A moment bootstrap for the extended Hubbard model of poly(m-phenylene)

An infinite chain of C6H4 units is modelled by one π orbital on each of the sites A, B, C, D, E, F (carbon). Each cell's bonds, with the far end's cell offset in brackets, are of four types:
  α: A–B, B–C, with t = 2.4
  β: A–F, C–D, with t = 2.4
  γ: D–E, E–F, with t = 2.4
  δ: C–A(1), with t = 2.2
Coordination numbers are 3 for A and C, and 2 for B, D, E and F.

  H = Σ_bonds [−t T_ij + V q_i q_j] + Σ_sites (U/2) q_i²,

with T_ij = Σ_σ (c†_iσ c_jσ + h.c.) and q_i = n_i − 1. Here V = 2 and U = 6. Energies are in eV. There is n = 1 electron per site, and e is the ground-state energy per site. Which families of operators raise the lower bound on e most?

Bounds on e are rounded outwards (lower ones down, upper ones up). Gaps and percentages come from the rounded bounds.

For any operators O_a, the matrix ⟨O_a† O_b⟩ is positive semidefinite. The expectation values (moments) of a ground state averaged over the symmetries of H, particle–hole included, obey this. So the least energy of all symmetric moments that do, and that have the given density, is a lower bound, which a sum of squares certifies. Sites are named by position, so B1 is site B of cell 1. The equations of motion
  [c↑(A1), H] = −2.2 c↑(C0) + 6(n↓(A1) − ½) c↑(A1) − 2.4 [c↑(B1) + c↑(F1)] + 2 [q(C0) + q(B1) + q(F1)] c↑(A1),
  [c↑(B0), H] = −2.4 [c↑(A0) + c↑(C0)] + 6(n↓(B0) − ½) c↑(B0) + 2 [q(A0) + q(C0)] c↑(B0),
  [c↑(D0), H] = −2.4 [c↑(C0) + c↑(E0)] + 6(n↓(D0) − ½) c↑(D0) + 2 [q(C0) + q(E0)] c↑(D0)
suggest which O to try.

Positive density matrices on single bonds, kept throughout, give e ≥ −5.2101. At that optimum the amplitudes g = ⟨c†_i↑ c_j↑⟩ around site A have Σg² = 3 × 0.499² ≈ 0.747, above Pauli's limit ⟨n↑⟩(1 − ⟨n↑⟩) = 0.500 × 0.500 ≈ 0.250. Operators are taken from windows: those of radius 0 to 3, counted in bonds, around the site D0 hold 1, 3, 6 and 9 sites. Taking as O every c_i and c†_i in the largest window gives −3.2588. That optimum has Σg² = 0.319² + 0.311² + 0.183² ≈ 0.232. The site is empty, spin up, spin down or doubly occupied with probabilities 0.062, 0.438, 0.438 and 0.062, for which Cauchy–Schwarz allows 0.438(√0.062 + √0.062)² ≈ 0.109, so no state has these moments. Adding b_iσ = (2n_i,−σ − 1)c_iσ gives −3.0277. With windows of radius 0, 1, 2 and 3 this bound is −5.2101, −4.2749, −3.0807 and −3.0277.

Upper bounds come from trial states. Uncorrelated sites, filled at random so as to minimize just the on-site terms, have energy 0. A Hartree–Fock state with no appreciable local spins and about equal densities on equivalent sites gives e ≤ −2.2617. Matrix-product states of bond dimension 16, 40 and 100 give e ≤ −2.3498, −2.3971 and −2.4005. A gap is the distance from a lower bound to −2.4005, relative to the energy 2.4005 gained over the uncorrelated sites.

Each round now tries every remaining family and keeps the best. One-site operators fill the window of radius 3, and the others that of radius 2, which has 5 bonds. Here a pair i, j is a bond; a triple i, j, k is any three connected sites; l is two bonds from i; ñ_i = n_i − 1; S is the spin. Adjoints and all spin components are included. The 3-site ρ is the density matrix of the sites D0 E0 F0, A0 B0 F0, A0 E0 F0, A0 B0 C0, C0 D0 A1 and B0 C0 A1. A ground state also has ⟨[H, O]⟩ = 0, which is tried for number-conserving O of low degree whose equation needs no new moments. Each entry is the rise of the rounded lower bound, in percent of the distance 0.6272 from −3.0277 to the upper bound, and 0 stands for anything under 0.05.
family | new moments at first | round 1 | round 2 | round 3 | round 4 | round 5 | round 6
{n_i, n_i², S_i, c†_i c_j} | 124 | 62.5 | 1.3 | 0 | 0.3 | 0 | 0
{c_i c_i, c_i c_j} | 40 | 0 | 0 | 0 | 0 | 0.1 | 0
ñ_i c_j | 78 | 74.6 | kept | kept | kept | kept | kept
S_i c_j | 88 | 33.0 | 4.9 | 3.9 | kept | kept | kept
c†_i c_j c_j | 74 | 5.0 | 2.2 | 1.6 | 1.5 | 1.1 | 0.7
S_i S_j | 25 | 0 | 0 | 0 | 0 | 0 | 0
ñ_i ñ_j | 15 | 0 | 0 | 0 | 0 | 0 | 0
S_i b_j | 88 | 31.3 | 2.3 | 2.6 | 1.4 | 0.6 | 0.5
c†_i c_j c_k | 263 | 13.6 | 5.9 | 3.5 | 3.5 | kept | kept
c†_i c_l | 62 | 0 | 0 | 0 | 0 | 0 | 0
ñ_i c_l | 92 | 0 | 6.4 | kept | kept | kept | kept
S_i c_l | 112 | 0.1 | 2.1 | 0.7 | 2.4 | 1.7 | kept
3-site ρ | 204 | 45.5 | 3.1 | 0.9 | 0.5 | 0.5 | 0.3
⟨[H, O]⟩ = 0 | 0 | no equations | 0 | 0 | 0 | 0.5 | 0.5
Once ñ_i c_j is in, the gain from ñ_i c_l grows from 0% to 6.4%. Once ñ_i c_j is in, the gain from S_i c_l grows from 0.1% to 2.1%. Most of what {n_i, n_i², S_i, c†_i c_j} offered in round 1 is also supplied by ñ_i c_j. Most of what 3-site ρ offered in round 1 is also supplied by ñ_i c_j.

In the ladder each row adds to those above it. The last columns are some uncertified means at one optimum. Sums and limits use their unrounded values.
added | moments | largest matrix | seconds for this solve alone | lower bound | gap | q_i² on A and C | T_ij on α | T_ij on β | T_ij on γ | T_ij on δ | Σg² | its Cauchy–Schwarz limit
bonds only | 28 | 4 | <0.1 | −5.2101 | 117% | 0.470 | 1.996 | 1.996 | 1.996 | 1.996 | 0.747 | 0.249
c_i | 37 | 9 | <0.1 | −3.2588 | 36% | 0.125 | 1.276 | 1.245 | 1.321 | 0.731 | 0.232 | 0.109
b_i | 66 | 18 | <0.1 | −3.0277 | 26% | 0.446 | 1.283 | 1.210 | 1.329 | 0.729 | 0.228 | 0.247
ñ_i c_j | 144 | 28 | <0.1 | −2.5600 | 6.6% | 0.408 | 1.219 | 1.100 | 1.283 | 0.805 | 0.209 | 0.242
ñ_i c_l | 258 | 40 | 0.2 | −2.5197 | 5.0% | 0.406 | 1.229 | 1.117 | 1.270 | 0.779 | 0.210 | 0.241
S_i c_j | 388 | 50 | 0.2 | −2.4950 | 3.9% | 0.415 | 1.230 | 1.128 | 1.270 | 0.771 | 0.211 | 0.243
c†_i c_j c_k | 839 | 80 | 1 | −2.4728 | 3.0% | 0.416 | 1.239 | 1.126 | 1.275 | 0.762 | 0.211 | 0.243
S_i c_l | 1043 | 92 | 2 | −2.4619 | 2.6% | 0.415 | 1.240 | 1.130 | 1.275 | 0.742 | 0.210 | 0.243
c†_i c_j c_j | 1204 | 102 | 2 | −2.4572 | 2.4% | 0.415 | 1.241 | 1.131 | 1.275 | 0.741 | 0.211 | 0.243
all the others at once | 1773 | 112 | 7 | −2.4488 | 2.0% | 0.422 | 1.243 | 1.135 | 1.286 | 0.749 | 0.212 | 0.244
A spin with three neighbours has Σ_j S_i·S_j ≥ −1.25. In the row 'ñ_i c_l', site A holds a spin with probability 0.594, which allows −0.743, yet the sum is −0.845. The later rows respect this to 0.01 at that site.

From the bound −2.4572 after round 6, leaving out ñ_i c_j costs 0.2888; c_i costs 0.0824; b_i costs 0.0432; S_i c_j costs 0.0177; c†_i c_j c_k costs 0.0149; ñ_i c_l costs 0.0130; S_i c_l costs 0.0089; c†_i c_j c_j costs 0.0047.

The gap 0.0483 of the best bound splits among the terms of H by the difference of their uncertified means:
term | coefficient per site | mean in the bound | in the best trial state | part of the gap
q_i² on A and C | 1 | 0.4222 | 0.4160 | −0.006
q_i² on B | 0.5 | 0.3842 | 0.3957 | 0.006
q_i² on D and F | 1 | 0.3705 | 0.3951 | 0.025
q_i² on E | 0.5 | 0.3917 | 0.3954 | 0.002
T_ij on α bonds | −0.8 | 1.2431 | 1.2303 | 0.010
q_i q_j on α bonds | 2/3 | −0.2047 | −0.1878 | 0.011
T_ij on β bonds | −0.8 | 1.1346 | 1.2090 | −0.060
q_i q_j on β bonds | 2/3 | −0.1721 | −0.1837 | −0.008
T_ij on γ bonds | −0.8 | 1.2858 | 1.2846 | 0.001
q_i q_j on γ bonds | 2/3 | −0.1969 | −0.1973 | −0.0003
T_ij on δ bonds | −11/30 | 0.7493 | 0.6053 | 0.053
q_i q_j on δ bonds | 1/3 | −0.1238 | −0.0810 | 0.014

Result: −2.4488 ≤ e ≤ −2.4005 eV, a gap of 2.0%. The best mean-field energy found, −2.2617, is too high by 0.1388 to 0.1871.